Weighted clusters for the spin-1/2 Heisenberg model on an eight-coordinated hexagonal net, J = (−1, 0.5)

Spins 1/2 sit on an infinite eight-coordinated hexagonal net. Its 3D cell has three sites (A1 to A3), and A2(1,0,0) is A2 shifted by (1,0,0) cells. Each cell's twelve bonds form two symmetry classes:
class 1, J₁ = −1: A1–A2, A1–A2(1,0,0), A1–A3, A1–A3(0,−1,0), A2–A3, A2–A3(−1,−1,0) (making sheets)
class 2, J₂ = 0.5: A1–A2(1,1,1), A1–A2(1,1,−1), A1–A3(1,0,1), A1–A3(1,0,−1), A2–A3(0,−1,1), A2–A3(0,−1,−1) (making one-dimensional strands)
H = Σ J Sᵢ·Sⱼ counts each bond once, with ħ = 1. Bound the ground-state energy per site, e.

Bounds are rounded outwards (lower ones down, upper ones up), and a tiny safety margin can shift even round values. Unless stated otherwise, gaps and percentages come from the printed numbers.

Let c₁, c₂ be the means of ⟨S·S⟩ over each class. Then e = −2c₁ + c₂. Adding angular momenta shows −c₁ ≥ −1/4 on a bond and 4c₂ ≥ −3/2 on a four-arm star (A1, A3(1,0,1), A3(1,0,−1), A2(1,1,1), A2(1,1,−1)). Multiplying by 2 and 0.25 and summing gives e ≥ −0.8750.

Any state bounds e from above. These repeat a unit along the given cell vectors, perhaps with commuting or disjoint gates on top, so that interval arithmetic can evaluate them on the infinite lattice.
optimized unit | repeated by | e ≤
six unentangled spins | (1,0,0) (0,1,0) (0,0,2) | −0.75 + 10⁻⁶
six spins with 24 commuting gates exp(−iθSᶻSᶻ), one a bond, in local axes | (1,0,0) (0,1,0) (0,0,2) | −0.7724
one 12-site cluster | (1,0,0) (0,1,0) (0,0,4) | −0.7670
one 12-site cluster joined by three 4-site gates | (1,1,−2) (1,0,0) (0,1,2) | −0.7718

For Anderson's cluster bound, spread one cell's total couplings, −6 for c₁ and 3 for c₂, over the matching terms in a cluster, to make an operator W. Averaged over its symmetry copies, ⟨W⟩ = 3e in the ground state, so e ≥ λ/3 for its lowest eigenvalue λ. The weights can be tuned, and other terms added with weights that cancel over equivalent places, since neither changes that average. These are six of 50 clusters tried with tuned weights, each the best trade-off of bound and simplicity in its size range, except V, picked as a weaker contrast:
I, a class-1 triangle with three of its 18 neighbours: A1, A2, A3, A3(0,−1,0), A1(−1,−1,1), A1(−1,−1,−1)
II, a class-2 square with four of its 23 neighbours: A1, A3(1,0,1), A2(1,1,0), A3(1,0,−1), A2(1,0,0), A1(1,1,0), A3(0,−1,0), A3(1,1,0)
III, A1 with its eight neighbours and two further sites: A1, A2, A3(0,−1,0), A3, A2(1,0,0), A3(1,0,0), A2(1,1,0), A3(1,0,1), A3(1,0,−1), A2(1,1,1), A2(1,1,−1)
IV, A1 with its eight neighbours and four further sites: A1, A2, A3(0,−1,0), A3, A2(1,0,0), A3(1,0,0), A2(1,1,0), A3(1,0,1), A3(1,0,−1), A2(1,1,1), A2(1,1,−1), A1(0,0,2), A1(0,0,−2)
V, a class-2 square with eight of its 23 neighbours and one further site: A1, A3(1,0,1), A2(1,1,0), A3(1,0,−1), A2(1,0,0), A1(1,1,0), A3(1,0,0), A3(0,−1,0), A3(1,1,0), A1(0,0,1), A1(0,0,−1), A2(1,1,1), A2(1,1,−1)
VI, A1 with its eight neighbours and seven further sites: A1, A3, A2(1,0,0), A3(1,0,0), A2(1,1,0), A1(1,1,0), A2, A3(0,−1,0), A1(1,0,0), A1(0,1,0), A3(1,0,1), A3(1,0,−1), A2(1,1,1), A2(1,1,−1), A1(0,0,2), A1(0,0,−2)

The table has certified lower bounds on e, with the number of free weights in brackets. The gap is from a row's best bound to the best trial state's energy, relative to that energy's magnitude, 0.7724.
cluster | sites | bonds by class | equal weights | tuned weights | added pair terms | added four-site terms | gap | seconds
I | 6 | 4+4 | −0.9043 | −0.8925 (4) | none free | −0.8925 (7) | 16% | <0.1
II | 8 | 6+4 | −0.8849 | −0.8659 (2) | none free | none free | 12% | 0.2
III | 11 | 8+8 | −0.8672 | −0.8376 (4) | −0.8348 (8) | −0.8345 (21) | 8.0% | 0.5
IV | 13 | 8+12 | −0.8528 | −0.8248 (5) | −0.8213 (12) | not run | 6.3% | 1
V | 13 | 8+12 | −0.8445 | −0.8422 (5) | −0.8390 (13) | not run | 8.6% | 1
VI | 16 | 14+12 | −0.8448 | −0.8191 (8) | −0.8102 (25) | not run | 4.9% | 25
On VI, tuned weights close 35% of the gap from −0.8448 and added pair terms 12%. The 11 sites of III beat the 13 of V by 0.0045.

Number the sites of IV from 1 to 13. Each row's terms share its weight evenly.
for | terms | equal weight | mean in a ground state of that W | tuned weight
c₁ | 1–2, 1–3 | −1.5 | 0.245 | −3.446
c₁ | 1–4, 1–5 | −1.5 | 0.246 | −3.706
c₁ | 2–4, 3–5 | −1.5 | 0.249 | 1.686
c₁ | 4–7, 5–6 | −1.5 | 0.240 | −0.534
c₂ | 1–8, 1–9, 1–10, 1–11 | 1 | −0.287 | 2.166
c₂ | 6–10, 6–11, 7–8, 7–9 | 1 | −0.367 | 0.419
c₂ | 8–12, 9–13, 10–12, 11–13 | 1 | −0.435 | 0.415
Equal weights let c₂ be −0.435 on 8–12 but −0.287 on the equivalent 1–8. Tuning gives these two terms the weights 0.10 and 0.54, and both means become −0.332 in a mixture of the tuned W's lowest states. For total Sᶻ = 1/2, 3/2, 5/2, 7/2, 9/2, W's lowest levels are −2.4745, −2.4741, −2.4741, −2.2130, −1.8659, and no other sector goes below the least of them. With these rounded weights, interval Cholesky factorization proves W ≥ −2.4746, so e ≥ −0.8249. The table's −0.8248 comes from a separate certificate, with the weights tuned to seven decimals.

That optimum still tells apart operators that the lattice makes equivalent. Added terms equalize the sets (a), (b) and (c) in turn, each the best of up to four tried, using five of the seven further free weights.
set | added terms | mean just before its turn | weight
(a) | S·S on 1–6, 1–7 | 0.239 | 0.024
(a) | S·S on 2–3 | 0.249 | 0.457
(a) | S·S on 6–7 | 0.234 | −1.259
(a) | S·S on 8–10, 9–11 | 0.242 | 0.778
(b) | S·S on 6–12, 6–13, 7–12, 7–13 | 0.240 | 0.277
(b) | S·S on 8–11, 9–10 | 0.234 | −0.277
(c) | S·S on 2–5, 3–4 | 0.249 | 0.464
(c) | S·S on 2–7, 3–6 | 0.246 | −0.464
The seven earlier weights are now −3.717, −3.47, 1.21, −0.023, 1.993, 0.556, 0.451. With this rounding, W ≥ −2.4652, so e ≥ −0.8218, a gain of 0.0031. With unrounded weights, the three steps bring 76%, 11% and 13% of the gain. The table's −0.8213 comes from a separate certificate, with all twelve free weights tuned to seven decimals.

The best lower bound is the table's entry for VI with added pair terms, whose certificate isn't printed. So −0.8102 ≤ e ≤ −0.7724, which is 0.0224 to 0.0602 below the unentangled state's −0.75. Quantum Monte Carlo on 1080 sites at temperature 1/40 gives an uncertified −0.7766 ± 0.0001, 89% of the way from the lower bound to the upper.
uncertified mean | optimum of cluster VI | best trial state | difference × coefficient in e
c₁ | 0.2448 | 0.2421 | 0.0054
c₂ | −0.3205 | −0.2883 | 0.0322
The last column adds up to 0.0376, which differs from cluster VI's gap of 0.0378 owing to rounding.

Retuning cluster IV, without added terms, at other values of J₂ gives these bounds, beside its uncertified means:
J₂ | e ≥ | c₁ | c₂
−0.1 | −0.5501 | 0.25 | 0.25
0.1 | −0.5634 | 0.25 | −0.32
0.3 | −0.6927 | 0.25 | −0.33
0.7 | −0.9585 | 0.24 | −0.34
0.9 | −1.0935 | 0.24 | −0.34
1.3 | −1.3667 | 0.24 | −0.34
Used as a trial state at another J₂, the original ground state has energy e + (2c₂)(J₂ − 0.5), which can't be below that row's bound. Since e ≤ −0.7724, J₂ = 1.3 gives c₂ ≥ (−1.3667 + 0.7724)/1.6 ≥ −0.372 and J₂ = 0.1 gives c₂ ≤ (−0.5634 + 0.7724)/(−0.8) ≤ −0.261.